Handy–Bessis bounds for the potential −0.5r³ + r⁶ (three dimensions, ℓ = 2)

A particle in three dimensions has H = p² + V(r), with V = −0.5r³ + r⁶ and ħ = 2m = 1. Its angular momentum is ℓ = 2. Bound the lowest level of this sector, E₀.

Bounds, including derived ones, are rounded outwards (lower ones down, upper ones up). Widths and widening factors come from the printed numbers.

The reduced radial function u obeys −u″ + Uu = Eu, with U = 6r⁻² − 0.5r³ + r⁶, and vanishes at the origin like r³. The lowest state has no node, so μₜ = ∫rᵗ Gu dr, with G = r³, are the moments of a positive measure. For a test function Gh, (H − E)Gh = GR with
  R = −h″ − 6r⁻¹h′ + (r⁶ − 0.5r³ − E)h.
At E = E₀, ∫GRu dr = 0. Taking h = rᵗ gives
  μₜ₊₆ − 0.5μₜ₊₃ − Eμₜ − t(t + 5)μₜ₋₂ = 0
With μ₀ = 1, in terms of E, μ₁, μ₋₁, μ₂, μ₃, μ₄ and μ₅,
  μ₆ = E + 0.5μ₃
  μ₇ = Eμ₁ + 6μ₋₁ + 0.5μ₄
  μ₈ = 14 + Eμ₂ + 0.5μ₅
  μ₉ = 0.5E + 24μ₁ + 0.25μ₃ + Eμ₃

Their Hankel matrix must be positive, also when weighted by r⁻¹. For instance,
  μ₄μ₆ − μ₅² = Eμ₄ + 0.5μ₃μ₄ − μ₅² ≥ 0
  μ₅μ₇ − μ₆² = −E² − Eμ₃ + Eμ₁μ₅ − 0.25μ₃² + 0.5μ₄μ₅ + 6μ₅μ₋₁ ≥ 0
Where that fails, some h has R > 0, which the integral above forbids at E₀. At E = 10,
  h = r² − 3.8r + 3.7
  h′ = 2r − 3.8
  h″ = 2
  R = r⁸ − 3.8r⁷ + 3.7r⁶ − 0.5r⁵ + 1.9r⁴ − 1.85r³ − 10r² + 38r − 51 + 22.8r⁻¹
R is positive for r > 0, with minimum 0.21 at r ≈ 1.05. As h > 0 too, the local energy E + R/h exceeds E, and E₀ > 10 (Barta).
At E = 14,
  h = r⁴ − 5.3r³ + 8.7r² − 2.9r − 2.53
  h′ = 4r³ − 15.9r² + 17.4r − 2.9
  h″ = 12r² − 31.8r + 17.4
  R = r¹⁰ − 5.3r⁹ + 8.7r⁸ − 3.4r⁷ + 0.12r⁶ − 4.35r⁵ − 12.55r⁴ + 75.465r³ − 157.8r² + 167.8r − 86.38 + 17.4r⁻¹
R is positive for r > 0, with minimum 0.020 at r ≈ 1.37. Here h changes sign at r ≈ 1.71. Kept only where h < 0, so that hR < 0, the test function is a trial state of energy below E, so E₀ < 14.
The table has the best bounds found as more moments are used, each with an exactly checked h. Diagonalization guides the search for E. The interval's width is relative to the first excitation energy in this sector, E₁ − E₀ ≈ 14.5.

moments up to | matrix size | E₀ | width | seconds
r⁶ | 4 | ≥ −0.2 | — | 0.05
r⁸ | 5 | ≥ 10.6 | — | 0.07
r¹⁰ | 6 | [10.9, 13.6] | 0.19 | 0.09
r¹² | 7 | [12.45, 13.1] | 0.045 | 0.1
r¹⁴ | 8 | [12.47, 12.608] | 0.0095 | 0.1
r¹⁶ | 9 | [12.575, 12.606] | 0.0021 | 0.1
r²⁰ | 11 | [12.58100, 12.5825] | 1.0×10⁻⁴ | 0.3
r²⁴ | 13 | [12.581321, 12.581385] | 4.4×10⁻⁶ | 0.3
r²⁸ | 15 | [12.5813469, 12.5813503] | 2.3×10⁻⁷ | 0.5

With moments up to r¹²: leaving out the matrix weighted by r⁻¹ widens the interval to [8.2, 18.6], by a factor of 16. Any positive factor may multiply both the measure and the test function, which changes the recursion. With moments up to r¹², and factors scaled to the diagonalized state's size:

factor | E₀ | width
exp(−1.3r) | [12.23, 12.93] | 0.048
exp(−3r) | [12.15, 12.97] | 0.057
exp(−8r) | [11.5, 14.6] | 0.21
exp(−0.6r²) | [12.37, 12.65] | 0.019
exp(−1.4r²) | [12.550, 12.76] | 0.014
exp(−3r²) | [12.48, 13.6] | 0.077

With the factor exp(−1.4r²),
  R = −h″ + (5.6r − 6r⁻¹)h′ + (r⁶ − 0.5r³ − 7.84r² + 19.6 − E)h
  μₜ₊₆ − 0.5μₜ₊₃ − 7.84μₜ₊₂ + [2.8(2t + 7) − E]μₜ − t(t + 5)μₜ₋₂ = 0
At E = 12.54,
  h = r⁶ − 5.7r⁵ + 12.4r⁴ − 14.2r³ + 9.78r² − 3.2r + 1.667
  h′ = 6r⁵ − 28.5r⁴ + 49.6r³ − 42.6r² + 19.56r − 3.2
  h″ = 30r⁴ − 114r³ + 148.8r² − 85.2r + 19.56
  R = r¹² − 5.7r¹¹ + 12.4r¹⁰ − 14.7r⁹ + 4.79r⁸ + 35.288r⁷ − 47.789r⁶ − 93.404r⁵ + 224.2288r⁴ − 29.5575r³ − 280.88648r² + 300.288r − 125.15098 + 19.2r⁻¹
R is positive for r > 0, with minimum 0.0017 at r ≈ 0.936. Also h > 0, so E₀ > 12.54.
At E = 13,
  h = r⁴ − 2r³ + r² − 1.1r − 1.2
  h′ = 4r³ − 6r² + 2r − 1.1
  h″ = 12r² − 12r + 2
  R = r¹⁰ − 2r⁹ + r⁸ − 1.6r⁷ − 8.04r⁶ + 15.18r⁵ + 21.71r⁴ − 37.576r³ − 8.792r² + 34.58r − 21.92 + 6.6r⁻¹
R is positive for r > 0, with minimum 0.13 at r ≈ 0.967. Here h changes sign at r ≈ 1.94, so E₀ < 13.

moments up to | E₀ with this factor | width | seconds
r⁶ | ≥ 10.0 | — | 0.04
r⁸ | [11.0, 14.7] | 0.26 | 0.08
r¹⁰ | [11.9, 12.85] | 0.066 | 0.1
r¹² | [12.550, 12.76] | 0.014 | 0.1
r¹⁴ | [12.553, 12.594] | 0.0028 | 0.1
r¹⁶ | [12.5766, 12.5849] | 5.7×10⁻⁴ | 0.2
r²⁰ | [12.58107, 12.58141] | 2.3×10⁻⁵ | 0.3
r²⁴ | [12.581343, 12.581356] | 9.0×10⁻⁷ | 0.4
r²⁸ | [12.5813488, 12.5813494] | 4.1×10⁻⁸ | 0.6

Let E* be the lowest level for ℓ = 3. With test functions r⁴ exp(−1.4r²) h,
  R = −h″ + (5.6r − 8r⁻¹)h′ + (r⁶ − 0.5r³ − 7.84r² + 25.2 − E)h
  μₜ₊₆ − 0.5μₜ₊₃ − 7.84μₜ₊₂ + [2.8(2t + 9) − E]μₜ − t(t + 7)μₜ₋₂ = 0
  μ₆ = −25.2 + E + 7.84μ₂ + 0.5μ₃
  μ₇ = −30.8μ₁ + Eμ₁ + 8μ₋₁ + 7.84μ₃ + 0.5μ₄
  μ₈ = 18 − 36.4μ₂ + Eμ₂ + 7.84μ₄ + 0.5μ₅
At E = 17.3,
  h = r⁴ − 6r³ + 12r² − 9.7r + 4.1
  h′ = 4r³ − 18r² + 24r − 9.7
  h″ = 12r² − 36r + 24
  R = r¹⁰ − 6r⁹ + 12r⁸ − 10.2r⁷ − 0.74r⁶ + 41.04r⁵ − 58.93r⁴ − 74.202r³ + 153.056r² + 49.05r − 183.61 + 77.6r⁻¹
R is positive for r > 0, with minimum 0.030 at r ≈ 1.31. Also h > 0, so E* > 17.3.
At E = 18.7,
  h = r⁴ + 20r³ − 30r² − 20r − 14
  h′ = 4r³ + 60r² − 60r − 20
  h″ = 12r² + 120r − 60
  R = r¹⁰ + 20r⁹ − 30r⁸ − 20.5r⁷ − 31.84r⁶ − 141.8r⁵ + 274.1r⁴ + 629.8r³ − 465.24r² − 842r + 449 + 160r⁻¹
R is positive for r > 0, with minimum 2.0 at r ≈ 1.03. Here h changes sign at r ≈ 1.98, so E* < 18.7.
Moments up to r²⁸ put E* in [17.9517665, 17.9517670], and E* − E₀ in [5.3704171, 5.3704182].